Weighted Anderson clusters for the spin-(5/2, ½, ½) Heisenberg double sawtooth chain

Each cell n ∈ ℤ has spins aₙ, bₙ and cₙ of lengths 5/2, ½ and ½ (ħ = 1), and

H = Σₙ [aₙ·bₙ + aₙ·cₙ + bₙ·aₙ₊₁ + cₙ·aₙ₊₁ + 0.25 aₙ·aₙ₊₁].

Bound the ground-state energy per cell, e, by sharing each coupling among its copies in a finite cluster, equally and then optimally.

Gaps come from the printed, rounded bounds.

If the translates of K add up to H, then e is at least K's lowest level. All bounds are verified and rounded outwards. On the consecutive sites a₁, b₁, c₁, a₂, b₂ (written a₁…b₂), equal shares give

K = (1/2) (a₁·b₁ + a₂·b₂) + a₁·c₁ + b₁·a₂ + c₁·a₂ + (1/4) a₁·a₂.

The lowest sectors of K begin at −4.984 for total spin ½ (6 multiplets), −5.235 for 3/2 (8), −5.101 for 5/2 (8) and −4.677 for 7/2 (8). So e ≥ −5.235.

The lowest multiplet has ⟨a₁·b₁⟩ = −0.01 and ⟨a₂·b₂⟩ = −1.74. To first order, moving part of a positive coupling to a copy with a higher mean raises the level. Optimizing and rounding gives

K = a₁·b₁ + a₁·c₁ + b₁·a₂ + c₁·a₂ + 0.25 a₁·a₂.

The lowest sectors of K begin at −4.4375 for total spin ½, −4.6875 for 3/2, −4.6875 for 5/2, −4.6875 for 7/2 and −4.4375 for 9/2. So e ≥ −4.6875. These shares leave b₂ out altogether.

Matrix-product states of bond dimension χ give e ≤ −4.260 (χ = 2), −4.576 (χ = 4), −4.611 (χ = 8), −4.621 (χ = 16), −4.623 (χ = 32) and −4.624 (χ = 48). For 9 of the 16 clusters tried, picked by their results, the table has the lower bound with equal shares, that level's total spin, and the bound with optimized shares. A gap is the distance to −4.624 as a fraction of |e| ≈ 4.624.

cluster | spins | states | equal shares | total spin | gap | optimized | gap | time
a₁…a₂ | 4 | 144 | −4.6875 | degenerate | 1.4% | −4.6875 | 1.4% | 0.01 s
a₁…b₂ | 5 | 288 | −5.235 | 3/2 | 13% | −4.6875 | 1.4% | 0.03 s
a₁…c₂ | 6 | 576 | −5.820 | 2 | 26% | −4.6875 | 1.4% | 0.04 s
a₁…a₃ | 7 | 3456 | −4.659 | 3/2 | 0.76% | −4.658 | 0.74% | 0.1 s
b₁…c₃ | 8 | 2304 | −6.285 | 0 | 36% | −4.688 | 1.4% | 0.1 s
a₁…b₃ | 8 | 6912 | −4.940 | 1 | 6.8% | −4.657 | 0.71% | 0.7 s
c₁…a₄ | 8 | 6912 | −4.940 | 1 | 6.8% | −4.657 | 0.71% | 0.6 s
a₁…c₃ | 9 | 13824 | −5.265 | 3/2 | 14% | −4.657 | 0.71% | 2 s
b₁…b₄ | 10 | 27648 | −5.413 | 0 | 17% | −4.657 | 0.71% | 6 s

So −4.657 ≤ e ≤ −4.624. The lower bound comes from the row a₁…b₃, by a separate certificate that is not printed. The cluster b₁…c₃, which cuts a₁·b₁, a₁·c₁, a₁·a₂ on the left and b₃·a₄, c₃·a₄, a₃·a₄ on the right, leaves an optimized gap of 0.064, which is 1.9 times the 0.033 of c₁…a₄, which cuts a₁·c₁, b₁·a₂, a₁·a₂ on the left and a₄·b₄, a₄·c₄, a₄·a₅ on the right.

On b₁…b₄, the rounded shares below, listed from left to right, prove e ≥ −4.660. This cluster's −4.657 in the table above uses the shares before rounding. At the optimum, some state of the lowest level gives all copies of a term one mean. The means are uncertified.

term | copies' means at equal shares | new shares | common mean at the optimum | trial state
aₙ·bₙ | −1.03, −0.40, −1.74 | 0.5, 0.5, 0 | −1.141 | −1.146
aₙ·cₙ | −1.49, −1.36 | 0.5, 0.5 | −1.142 | −1.146
bₙ·aₙ₊₁ | −1.74, −1.07, −1.13 | 0, 0.51, 0.49 | −1.141 | −1.146
cₙ·aₙ₊₁ | −1.74, −0.54, −0.10 | 0, 0.51, 0.49 | −1.140 | −1.146
aₙ·aₙ₊₁ | −1.42, −5.21 | 0.13, 0.12 | −0.368 | −0.160

With coupling J on aₙ·aₙ₊₁, the cluster a₁…b₂ has these rounded best shares. The upper bounds use χ ≤ 16.

J | equal-share bound | shares of aₙ·bₙ | e ≥ | e ≤
0.125 | −5.374 | 1, 0 | −5.21875 | −5.181
0.375 | −5.818 | 1, 0 | −5.15625 | −4.891
0.5 | −6.681 | 1, 0 | −5.875 | −5.407
0.75 | −8.499 | 1, 0 | −7.8125 | −6.639